Bounds on the addition energy of an 11-site piece of the triangular lattice in the Hubbard model

The sites, with one orbital each, lie on a triangular grid:

   1
 2   3
       4   5   6   7
     8   9  10  11

The 17 nearest-neighbour bonds are 1–2–…–7, 8–9–10–11, 1–3, 4–8, 4–9, 5–9, 5–10, 6–10, 6–11 and 7–11. The Hamiltonian is H = −t Σ hᵢⱼ + U Σ nᵢ↑nᵢ↓, where hᵢⱼ = Σσ (c†ᵢσ cⱼσ + h.c.) hops along a bond. Here t = 1 and U = 12, so energies are in units of t.

E(N) is the lowest energy of this finite lattice model with N electrons and any spin. We bound Δ = E(11) + E(9) − 2E(10).

Bounds are rounded outwards (lower ones down, upper ones up). Differences and percentages come from the printed numbers.

The one-electron levels are −3.5156, −2.3615, −1.8540, −0.4649, 0.1574, 0.6317, 1 (twice), 1.4100, 1.9217 and 2.0751, so 10 free electrons close a shell below a gap of 0.4743. Site by site, the frontier orbitals are (0.21, 0.21, −0.25, −0.39, −0.41, −0.23, −0.17, 0.39, 0.33, 0.36, 0.26) at 0.1574 and (0.27, 0.27, −0.43, −0.26, 0.26, 0.25, 0.33, 0.20, 0.13, −0.29, −0.46) at 0.6317.

energy | N = 9 | N = 10 | N = 11 | second difference
free electrons | −16.2346 | −16.0772 | −15.4455 | 0.4743
least interaction energy | 0 | 0 | 0 | 0
best determinant found (upper bounds) | −5.555 | −3.976 | −2.143 | 0.254
Lanczos vector (upper bounds) | −7.855 | −5.593 | −2.854 | 0.477

The Lanczos vectors have spins 1/2, 0 and 1/2. To prove Δ > 0, lower bounds on E(9) and E(11) must add up to more than 2×(−5.593) = −11.186. For each N we minimize ⟨H⟩ over moments for which ⟨A†B⟩ is a positive semidefinite matrix and ⟨A†(Σnᵢ − N)⟩ = 0, averaging over the symmetry (1↔2), and verify the dual solution in interval arithmetic. For N = 9 and 11 every multiplet has a member with total Sᶻ = ½, so that is fixed too. Rung 0 draws A and B from 1, cᵢσ, nᵢ, nᵢ↑nᵢ↓, cᵢ↑cᵢ↓ and the spins Sᵢ, and each later rung adds a family, all together with adjoints, spin-rotated images and i ↔ j.

rung | added | most moments | seconds | E(9) ≥ | E(10) ≥ | E(11) ≥ | Δ ≥ | Δ ≤
0 | – | 625 | 0.3 | −16.235 | −16.035 | −15.202 | −20.251 | 21.361
1 | nᵢ↓cᵢ↑ on the 11 sites | 899 | 0.7 | −9.684 | −7.693 | −4.722 | −3.220 | 4.677
2 | Sᶻᵢcⱼ↑ + S⁻ᵢcⱼ↓ on the 17 bonds | 2773 | 13 | −8.608 | −6.510 | −3.332 | −0.754 | 2.311
3 | Sᵢ×Sⱼ on the 17 bonds | 3089 | 20 | −8.600 | −6.482 | −3.247 | −0.661 | 2.255

No rung decides the sign of Δ, which the trial states put at 0.477. The last brackets on the three energies are 0.745, 0.889 and 0.393 wide, which makes that on Δ 2.916 wide, or 611% of the trial states' |Δ|.

Rung 2 gives these bounds when it is told less about the sector.

rung 2 with | E(9) ≥ | E(10) ≥ | E(11) ≥ | Δ ≥ | Δ ≤
no condition on Sᶻ | −8.642 | −6.510 | −3.371 | −0.827 | 2.311
only ⟨Σnᵢ⟩ = N | −8.642 | −6.510 | −3.371 | −0.827 | 2.311

These are some of the last rung's uncertified moments, with the symmetry-averaged trial states' in brackets.

moment | N = 9 | N = 10 | N = 11
⟨n₁⟩ | 0.851 (0.903) | 0.974 (0.976) | 0.999 (0.997)
⟨n₃⟩ | 0.795 (0.835) | 0.926 (0.954) | 1.002 (1.006)
⟨n₄⟩ | 0.788 (0.771) | 0.871 (0.897) | 1.002 (1.005)
⟨n₅⟩ | 0.801 (0.787) | 0.859 (0.822) | 0.999 (1.000)
⟨n₆⟩ | 0.741 (0.692) | 0.865 (0.820) | 1.002 (1.002)
⟨n₇⟩ | 0.890 (0.879) | 0.954 (0.949) | 0.998 (0.995)
⟨n₈⟩ | 0.897 (0.874) | 0.945 (0.957) | 0.998 (0.996)
Σ⟨nᵢ↑nᵢ↓⟩ | 0.177 (0.179) | 0.210 (0.203) | 0.264 (0.219)

Around other electron numbers, rung 2 gives:

N | E(N) ≥ | E(N) ≤ | Δ ≥ | trial Δ | Δ ≤
6 | −11.765 | −11.420 | – | – | –
7 | −11.310 | −10.882 | −0.316 | 0.546 | 1.402
8 | −10.315 | −9.798 | −0.322 | 0.859 | 1.893
9 | −8.608 | −7.855 | −1.115 | 0.319 | 1.825
10 | −6.510 | −5.593 | −0.754 | 0.477 | 2.311
11 | −3.332 | −2.854 | 4.970 | 6.810 | 7.766
12 | 5.772 | 6.695 | −0.652 | 0.828 | 2.674
13 | 16.070 | 17.072 | −1.344 | 0.304 | 2.308
14 | 27.028 | 27.753 | – | – | –